Completing the square for He₂H₆⁹⁺ as a staggered trigonal dumbbell

Nucleus 1 (charge 2) is at (0,0,0.3); nucleus 2 (charge 2) is at (0,0,−0.3); nuclei 3–5 (charge 1) are at height z = 0.6, 0.3 from the z axis, at azimuths 0°, 120° and 240°; nuclei 6–8 (charge 1) are at height z = −0.6, 0.3 from the z axis, at azimuths 60°, 180° and 300°. They are held fixed. An electron in ℝ³, at distances r₁, …, r₈ from them, has H = −½Δ − 2/r₁ − 2/r₂ − 1/r₃ − … − 1/r₈ in atomic units. We bound its ground energy E from below by an inequality that holds point by point.

Bounds are rounded outwards (lower ones down, upper ones up), and the proved floor on W also leaves a small margin. Gaps, and the percentages of them closed, come from the printed numbers.

For any real vector field F, ‖∇ψ + Fψ‖² ≥ 0 shows that E is at least the infimum of W = V + ½div F − ½|F|², V being H's potential. With unit vectors uᵢ pointing away from the nuclei, div uᵢ = 2/rᵢ. So F = 2u₁ + 2u₂ + u₃ + u₄ + u₅ + u₆ + u₇ + u₈ cancels V exactly, but reaches |F| = 10 far away and proves only E ≥ −50.

The point group D₃d makes the sites within {1,2} and {3–8} equivalent. The distances are
site | to 1 | to 2 | to 3 | to 4 | to 5 | to 6 | to 7 | to 8
1 | 0 | 0.6 | 0.424 | 0.424 | 0.424 | 0.949 | 0.949 | 0.949
3 | 0.424 | 0.949 | 0 | 0.520 | 0.520 | 1.24 | 1.34 | 1.24

Keep those cusps but let F = Σ fᵢuᵢ weaken with tᵢ = rᵢ/(rᵢ + 0.6). Then V + ½div F = Σ [(fᵢ − Zᵢ)/rᵢ + ½uᵢ·∇fᵢ], Zᵢ being the charges. Tuning the coefficients, and then searching among round ones nearby, gives
f₁ = 2 − 2.5t₁ − t₁² + 2.5t₁t₂ − 0.5t₁(t₃+t₄+t₅) + 0.5t₁(t₆+t₇+t₈),
f₃ = 1 − 1.5t₃ − 2t₃² − 0.5t₃t₂ + t₃(t₄+t₅) + 1.5t₃t₇,
and the others by symmetry. Far away every t is 1, so Σ fᵢ = 2×1 + 6×0.5 = 5 and W = −12.5. At some nearer points, in floating point, with W from the two rounded columns before it:
point | all tᵢ | all fᵢ | V + ½div F | ½F² | W
centroid | 0.33 0.33 0.53 0.53 0.53 0.53 0.53 0.53 | 1.33 1.33 0.54 0.54 0.54 0.54 0.54 0.54 | −12.939 | 0.000 | −12.939
midway 1–3 | 0.26 0.56 0.26 0.41 0.41 0.64 0.66 0.64 | 1.76 0.41 0.87 0.60 0.60 0.36 0.17 0.36 | −11.292 | 2.379 | −13.671
midway 3–4 | 0.36 0.60 0.30 0.30 0.43 0.67 0.68 0.68 | 1.69 0.37 0.80 0.80 0.55 0.32 0.16 0.16 | −10.082 | 4.123 | −14.205
midway 1–6 | 0.44 0.26 0.57 0.57 0.59 0.44 0.50 0.50 | 0.93 1.61 0.51 0.51 0.40 0.68 0.54 0.54 | −12.227 | 1.989 | −14.216
midway 3–6 | 0.40 0.40 0.51 0.55 0.57 0.51 0.57 0.55 | 1.24 1.24 0.63 0.51 0.41 0.63 0.41 0.51 | −11.230 | 3.182 | −14.412
At a nucleus W stays finite, but can depend on the direction of approach: −14.80 ± 0.23 at 1 and −12.69 ± 1.48 at 3. The lowest value that a search finds is −15.194, at the distances 0.35, 0.70, 0.44, 0.71, 0.44, 1.1, 1.1, 0.91 from the nuclei. Points prove nothing between them, so interval arithmetic covers space, up to symmetry, with about 20000 boxes, and proves W ≥ −15.21 in all of them and beyond. Hence E ≥ −15.21.

W is concave in the coefficients, so tuning them is a convex problem. The proved floors below come from unrounded coefficients, tuned with a penalty on their size and a margin far away to spare boxes; the last column is the optimum without those, on sample points and uncertified. If ten million boxes give no proof, the penalty is raised, and the table counts only the last try. Gaps are measured from the top of −14.5273 ≤ E ≤ −14.5230, which 17 Sturmian shells give in 1.9 s.
terms in fᵢ | coefficients | E ≥ | gap/(−E) | boxes | time | optimum
tᵢ | 2 | −18.4 | 27% | 6000 | 0.7 s | −18.3
up to tᵢ² | 4 | −15.7 | 8.1% | 80000 | 0.4 s | −15.7
up to tᵢ⁴ | 8 | −15.6 | 7.4% | 900000 | 2.6 s | −15.5
up to tᵢ², tᵢtⱼ | 12 | −14.85 | 2.3% | 3000000 | 23 s | −14.83
up to tᵢ³, tᵢtⱼ | 14 | −14.68 | 1.1% | 2000000 | 11 s | −14.66
up to tᵢ⁴, tᵢtⱼ, tᵢ²tⱼ, tᵢtⱼ² | 32 | −14.68 | 1.1% | 1000000 | 11 s | −14.54
Row 6's own tuning proved only −14.72, so it shows the floor of an earlier field in its family.

From the optimum −15.7, two more powers of tᵢ close 17% of the gap, and the products tᵢtⱼ instead close 74%. Leaving out one product and its symmetric partners lowers the optimum −14.83 to −15.02 for t₁t₆ (0.949 apart), −14.94 for t₁t₂ (0.6 apart) and −14.90 for t₁t₃ (0.424 apart), but widens the fourth row's optimal gap by under a fifth for t₃t₄ (0.520 apart), t₃t₆ (1.24 apart) or t₃t₇ (1.34 apart).